A sum of squares for free fermions on an open chain of seven sites

The c are fermion operators, and n = c†c. There are N particles. Enclose the lowest eigenvalue E₀ of
  (a) H = 2n₂ + n₄ + 2n₆ − (3c†₁c₂ + 3c†₂c₃ + c†₃c₄ + c†₄c₅ + 3c†₅c₆ + 3c†₆c₇ + h.c.); N = 4
  (b) H = 3n₁ − n₃ − n₅ + 3n₇ − (2c†₁c₂ + 2c†₂c₃ + c†₃c₄ + c†₄c₅ + 2c†₅c₆ + 2c†₆c₇ + h.c.); N = 4

Bounds are rounded outwards (lower ones down, upper ones up). Unless stated otherwise, percentages come from the rounded numbers as printed.

(a) The aim is to write the energy as a constant plus squares A†A, whose means cannot be negative. H is unchanged by complex conjugation and the site permutation (1 7)(2 6)(3 5). Average the ground state over the group that these generate, and write ≃ between operators that then have equal means. Then H ≃ 4n₂ + n₄ − 12c†₁c₂ − 12c†₂c₃ − 4c†₃c₄. Take
  A₁ = c₄ − 3c₅ + 5c₆ − 3c₇
    A₁†A₁ = n₄ + 9n₅ + 25n₆ + 9n₇ − (3c†₄c₅ − 5c†₄c₆ + 3c†₄c₇ + 15c†₅c₆ − 9c†₅c₇ + 15c†₆c₇ + h.c.) ≃ 9n₁ + 25n₂ + 9n₃ + n₄ − 30c†₁c₂ + 18c†₁c₃ − 6c†₁c₄ − 30c†₂c₃ + 10c†₂c₄ − 6c†₃c₄
  A₂ = c†₄ − 3c†₅ − 6c†₆ − 9c†₇
    A₂†A₂ = 127 − n₄ − 9n₅ − 36n₆ − 81n₇ + (3c†₄c₅ + 6c†₄c₆ + 9c†₄c₇ − 18c†₅c₆ − 27c†₅c₇ − 54c†₆c₇ + h.c.) ≃ 127 − 81n₁ − 36n₂ − 9n₃ − n₄ − 108c†₁c₂ − 54c†₁c₃ + 18c†₁c₄ − 36c†₂c₃ + 12c†₂c₄ + 6c†₃c₄
  A₃ = 3c†₂ + 5c†₃ + 2c†₄
    A₃†A₃ = 38 − 9n₂ − 25n₃ − 4n₄ − (15c†₂c₃ + 6c†₂c₄ + 10c†₃c₄ + h.c.) ≃ 38 − 9n₂ − 25n₃ − 4n₄ − 30c†₂c₃ − 12c†₂c₄ − 20c†₃c₄
  (Σn − 4) ≃ −4 + 2n₁ + 2n₂ + 2n₃ + n₄, whose mean is 0
Let W = 6A₁†A₁ + 2A₂†A₂ + 6A₃†A₃ + 57(Σn − 4), and compare it with the energy term by term:
operator | coefficient in W | in 36H
c†₁c₂ | 6·(−30) + 2·(−108) = −396 | −432
c†₂c₃ | 6·(−30) + 2·(−36) + 6·(−30) = −432 | −432
c†₃c₄ | 6·(−6) + 2·6 + 6·(−20) = −144 | −144
n₂ | 6·25 + 2·(−36) + 6·(−9) + 57·2 = 138 | 144
n₄ | 6 + 2·(−1) + 6·(−4) + 57 = 37 | 36
c†₂c₄ | 6·10 + 2·12 + 6·(−12) = 12 | 0
c†₁c₄ | 6·(−6) + 2·18 = 0 | 0
n₃ | 6·9 + 2·(−9) + 6·(−25) + 57·2 = 0 | 0
c†₁c₃ | 6·18 + 2·(−54) = 0 | 0
n₁ | 6·9 + 2·(−81) + 57·2 = 6 | 0
1 | 2·127 + 6·38 + 57·(−4) = 254 | 0
So 36H ≃ W − 254 − 6n₁ + 6n₂ − n₄ − 36c†₁c₂ − 12c†₂c₄. As ⟨W⟩ ≥ 0 and products of n's have means in [0, 1] and the other terms in [−½, ½], E₀ ≥ (−254 − 6 − 1 − 18 − 6)/36 = −95/12 ≥ −7.9167.

For an upper bound, take the product (unnormalized; a ket lists its sites' occupations, and its own creation operators stand in the order of those sites):
  4|110⟩ + 7|101⟩ + 4|011⟩ on sites 1, 2 and 3, with ⟨c†₁c₂⟩ = ⟨c†₂c₃⟩ = 28/81, ⟨n₂⟩ = 32/81
  2|1100⟩ + 3|1010⟩ + 3|1001⟩ + 4|0110⟩ + 7|0101⟩ + 4|0011⟩ on sites 4, 5, 6 and 7, with ⟨c†₄c₅⟩ = 33/103, ⟨c†₅c₆⟩ = 34/103, ⟨c†₆c₇⟩ = 37/103, ⟨n₄⟩ = 22/103, ⟨n₆⟩ = 41/103
The blocks are created one after another. Between two of them, hopping has mean 0, and densities are independent. This gives −12·(28/81) − 2·(33/103) − 6·(34/103) − 6·(37/103) = −24820/2781 from the hopping and 2·(32/81) + 22/103 + 2·(41/103) = 15016/8343 from the site terms. So ⟨H⟩ ≤ −7.1250.

Hence −7.9167 ≤ E₀ ≤ −7.1250, a gap of 8.9% of the energy that the trial state gains by hopping (8.925). Numerically (uncertified) E₀ ≈ −7.4420, so the lower bound has 60% of the slack. Of the unrounded lower bound's slack in the ground state, in shares rounded to add up, the squares in turn hold 4%, 6%, 3%, and the leftover terms 87%.

(b) Average as before. Then H ≃ 6n₁ − 2n₃ − 8c†₁c₂ − 8c†₂c₃ − 4c†₃c₄. Take
  A₁ = c₅ − 2c₆ + 3c₇
    A₁†A₁ = n₅ + 4n₆ + 9n₇ − (2c†₅c₆ − 3c†₅c₇ + 6c†₆c₇ + h.c.) ≃ 9n₁ + 4n₂ + n₃ − 12c†₁c₂ + 6c†₁c₃ − 4c†₂c₃
  A₂ = 6c†₅ + 8c†₆ + 3c†₇
    A₂†A₂ = 109 − 36n₅ − 64n₆ − 9n₇ − (48c†₅c₆ + 18c†₅c₇ + 24c†₆c₇ + h.c.) ≃ 109 − 9n₁ − 64n₂ − 36n₃ − 48c†₁c₂ − 36c†₁c₃ − 96c†₂c₃
  A₃ = 2c†₄ + 3c†₅
    A₃†A₃ = 13 − 4n₄ − 9n₅ − (6c†₄c₅ + h.c.) ≃ 13 − 9n₃ − 4n₄ − 12c†₃c₄
  (Σn − 4) ≃ −4 + 2n₁ + 2n₂ + 2n₃ + n₄, whose mean is 0
Let W = 12A₁†A₁ + 2A₂†A₂ + 10A₃†A₃ + 45(Σn − 4):
operator | in W | in 30H
c†₁c₂ | 12·(−12) + 2·(−48) = −240 | −240
c†₂c₃ | 12·(−4) + 2·(−96) = −240 | −240
c†₃c₄ | 10·(−12) = −120 | −120
n₁ | 12·9 + 2·(−9) + 45·2 = 180 | 180
n₃ | 12 + 2·(−36) + 10·(−9) + 45·2 = −60 | −60
c†₁c₃ | 12·6 + 2·(−36) = 0 | 0
n₂ | 12·4 + 2·(−64) + 45·2 = 10 | 0
n₄ | 10·(−4) + 45 = 5 | 0
1 | 2·109 + 10·13 + 45·(−4) = 168 | 0
So 30H ≃ W − 168 − 10n₂ − 5n₄. Thus E₀ ≥ (−168 − 10 − 5)/30 = −61/10 = −6.1.

For an upper bound, take the product:
  |110⟩ + 3|101⟩ + 5|011⟩ on sites 1, 2 and 3, with ⟨c†₁c₂⟩ = 3/7, ⟨c†₂c₃⟩ = 3/35, ⟨n₁⟩ = 2/7, ⟨n₃⟩ = 34/35
  6|1100⟩ + 7|1010⟩ + 3|1001⟩ + 6|0110⟩ + 3|0101⟩ + |0011⟩ on sites 4, 5, 6 and 7, with ⟨c†₄c₅⟩ = 51/140, ⟨c†₅c₆⟩ = 9/28, ⟨c†₆c₇⟩ = 39/140, ⟨n₅⟩ = 81/140, ⟨n₇⟩ = 19/140
This gives −4·(3/7) − 4·(3/35) − 2·(51/140) − 4·(9/28) − 4·(39/140) = −363/70 from the hopping and 3·(2/7) − 34/35 − 81/140 + 3·(19/140) = −2/7 from the site terms. So ⟨H⟩ = −383/70 ≤ −5.4714.

Hence −6.1 ≤ E₀ ≤ −5.4714, a gap of 12% of the energy that the trial state gains by hopping (5.186). Numerically E₀ ≈ −5.7908, so the upper bound has 51% of the slack. The squares hold 18%, 1%, 29%, and the leftover terms 52%.